Choosing moments to bound the energy of 1,4-dioxin in the extended Hubbard model

The molecule is C₄H₄O₂, with the SMILES C1=COC=CO1. Its six heavy atoms, numbered in that order, have one π orbital each, and the six bonds are 1–2–3–4–5–6 and 1–6. The Hamiltonian is H = −t Σ hᵢⱼ + Σ εᵢnᵢ + U Σ nᵢ↑nᵢ↓ + V Σ (nᵢ − zᵢ)(nⱼ − zⱼ), where hᵢⱼ = Σσ (c†ᵢσ cⱼσ + h.c.) hops along a bond. Here t = 1, U = 8 and V = 1 on the bonds, so energies are in units of t. The site energy εᵢ is −6 on oxygens 3 and 6, and 0 elsewhere. The core charge zᵢ is 2 on atoms 3 and 6, and 1 elsewhere.

E₀ is the lowest energy of this finite lattice model with eight π electrons. Which of 10 families of constraints raise a lower bound on it most cheaply?

Bounds are rounded outwards (lower ones down, upper ones up), and in the table of candidates, shares between 1.5% and 2% are rounded down. Unless stated otherwise, gaps and percentages come from the printed numbers.

The Hückel levels are −6.372, −6.275, −1, −0.628, 1 and 1.275, so eight free electrons close a shell below a gap of 1.628, at a total of −28.55. With the interaction, the best determinant found, which breaks spin symmetry with |n↑ − n↓| up to 0.92, gives E₀ ≤ −9.334071, and a numerical eigenvector of spin 0 over 225 determinants gives E₀ ≤ −9.806676. Their difference, 0.472605, serves as the correlation energy.

A ground state makes the matrix ⟨A†B⟩ positive semidefinite for A, B in any list of operators, and has ⟨A†(Σnᵢ − 8)⟩ = 0, so the least ⟨H⟩ under these conditions is a lower bound. The first list has 1, cᵢσ, nᵢ, nᵢ↑nᵢ↓, cᵢ↑cᵢ↓, the spins Sᵢ and their adjoints. Averaging over spin rotations and the four permutations of the atoms that preserve H leaves 42 unknown moments, and the bound is −12.729220. No state has the optimal moments found. They make atom 1 empty, single and double with probabilities p₀ = 0.000, p₁ = 0.969 and p₂ = 0.031, for which Cauchy–Schwarz limits √(⟨h₁₂⟩² + ⟨h₁₆⟩²) to √(8p₁)(√p₀ + √p₂) = 0.49, yet they have √(1.938² + 0.340²) = 1.97.

At atom 1 the equations of motion are
  [c₁↑, H] = −c₂↑ − c₆↑ + 8n₁↓c₁↑ + φc₁↑,
  [n₁↓c₁↑, H] = 8n₁↓c₁↑ + φn₁↓c₁↑ − (n₁↓c₂↑ − S⁻₁c₂↓ + c†₂↓c₁↑c₁↓) − (n₁↓c₆↑ − S⁻₁c₆↓ + c†₆↓c₁↑c₁↓),
where φ = (n₂ − 1) + (n₆ − 2) is the potential of the other atoms.
They suggest some of these 10 candidates, each taken together with adjoints, spin-rotated images and i ↔ j:
- Hubbard operators: nᵢ↓cᵢ↑ on the 6 atoms
- bond hops: c†ᵢσ cⱼσ′ on the 6 bonds
- spin-dressed electrons: Sᶻᵢcⱼ↑ + S⁻ᵢcⱼ↓ on the 6 bonds
- charge-dressed electrons: nᵢcⱼ↑ on the 6 bonds
- electron triples: cᵢ↑cᵢ↓cⱼ↑ on the 6 bonds
- distant spin dressings: Sᶻᵢcₖ↑ + S⁻ᵢcₖ↓ on the 6 pairs i, k two bonds apart
- distant pairs: cᵢσ cₖσ′ on the 6 pairs i, k two bonds apart
- three-site density matrices: ρ ⪰ 0 on the 6 connected triples
- four-site density matrices: ρ ⪰ 0 on the 6 connected sets of four
- stationarity conditions: ⟨[H, A†B]⟩ = 0, true of any eigenstate, for A and B of the form cᵢ↑ or nᵢ↓cᵢ↑

Each round tries every candidate left. The table gives the share of the remaining gap that it closes, and in brackets the moments that it adds. Of those that close at least 2% and a third of the round's largest share, the best per added moment is kept. A row ends when its family is kept. We stop after six rounds. Figures for sets whose bounds aren't printed use unrounded values.

candidate | round 1 | round 2 | round 3 | round 4 | round 5 | round 6
Hubbard operators | 81% (14)
bond hops | 90% (43) | 68% (40) | 23% (35) | 4% (30) | 1% (25) | 3% (22)
spin-dressed electrons | 0% (35) | 44% (42) | 85% (61)
charge-dressed electrons | 68% (35) | 75% (42)
electron triples | 0% (28) | 40% (24) | 20% (20) | 1.7% (20) | 0% (12) | 0% (12)
distant spin dressings | 0% (35) | 24% (39) | 51% (64) | 40% (74) | 65% (71)
distant pairs | 0% (22) | 0.2% (19) | 0% (19) | 0% (19) | 0% (17) | 0% (15)
three-site density matrices | 92% (120) | 88% (110) | 73% (92) | 41% (73)
four-site density matrices | 99.6% (1268) | 99% (1254) | 98% (1217) | 98% (1167) | 96% (1094) | 92% (1060)
stationarity conditions | 0% (12) | 0% (12) | 12% (9) | 0% (9) | 7% (6) | 2% (6)

round | added | moments | largest block | seconds for the kept set | E₀ ≥ | gap/correlation energy
1 | Hubbard operators | 56 | 4 | 0.09 | −10.362042 | 118%
2 | charge-dressed electrons | 98 | 7 | 0.1 | −9.943517 | 29%
3 | spin-dressed electrons | 159 | 10 | 0.3 | −9.827514 | 4.4%
4 | three-site density matrices | 232 | 10 | 0.3 | −9.818937 | 2.6%
5 | distant spin dressings | 303 | 13 | 0.5 | −9.811024 | 0.92%
6 | four-site density matrices | 1363 | 20 | 14 | −9.807024 | 0.074%

The spin-dressed electrons work together with the Hubbard operators: they raise the bound by under 0.001 in round 1, but by 0.243 in round 2. Once the Hubbard operators are in, the gain from four-site density matrices falls from 2.912 to 0.551.

Here are some uncertified moments of the optima found, beside the symmetry-averaged trial state's. Spin correlations are left out where the energy needn't fix them yet.

moment | round 1 | round 2 | round 6 | trial state
⟨n₁⟩ | 1.071 | 1.045 | 1.032 | 1.032
⟨n₃⟩ | 1.858 | 1.909 | 1.935 | 1.935
⟨n₁↑n₁↓⟩ | 0.103 | 0.074 | 0.064 | 0.064
⟨n₃↑n₃↓⟩ | 0.858 | 0.910 | 0.935 | 0.936
⟨h₁₂⟩ | 1.078 | 0.966 | 0.975 | 0.975
⟨h₁₆⟩ | 0.534 | 0.427 | 0.352 | 0.351
⟨S₁·S₂⟩ | – | – | −0.654 | −0.654
⟨S₁·S₆⟩ | – | – | −0.004 | −0.003

The mean occupations per one-electron orbital, each rounded on its own, are:

level | round 1 | round 2 | round 6 | trial state
−6.372 | 1.980 | 1.997 | 1.999 | 1.999
−6.275 | 1.971 | 1.988 | 1.992 | 1.992
−1.000 | 1.775 | 1.630 | 1.534 | 1.533
−0.628 | 1.348 | 1.364 | 1.481 | 1.482
1.000 | 0.559 | 0.587 | 0.523 | 0.523
1.275 | 0.366 | 0.433 | 0.470 | 0.471

With the multipliers checked in interval arithmetic, the families kept give −9.807024 ≤ E₀ ≤ −9.806676. For other values of V, here is the bracket with the first list and Hubbard operators, and the share of it that one more family closes.

V | 0 | 2 | 4 | 8
E₀ ≤ | −9.590 | −10.083 | −10.994 | −21.046
E₀ ≥ | −9.738 | −11.355 | −14.656 | −34.332
bond hops | 23% | 75% | 63% | 11%
spin-dressed electrons | 87% | 26% | 1% | 2%
charge-dressed electrons | 38% | 80% | 62% | 88%
electron triples | 0% | 35% | 20% | 59%
distant spin dressings | 60% | 12% | 0.3% | 0.1%
distant pairs | 0.4% | 0.1% | 0% | 0%
three-site density matrices | 74% | 91% | 89% | 96%
four-site density matrices | 98% | 99% | 97% | 99.5%
stationarity conditions | 20% | 0% | 0% | 0%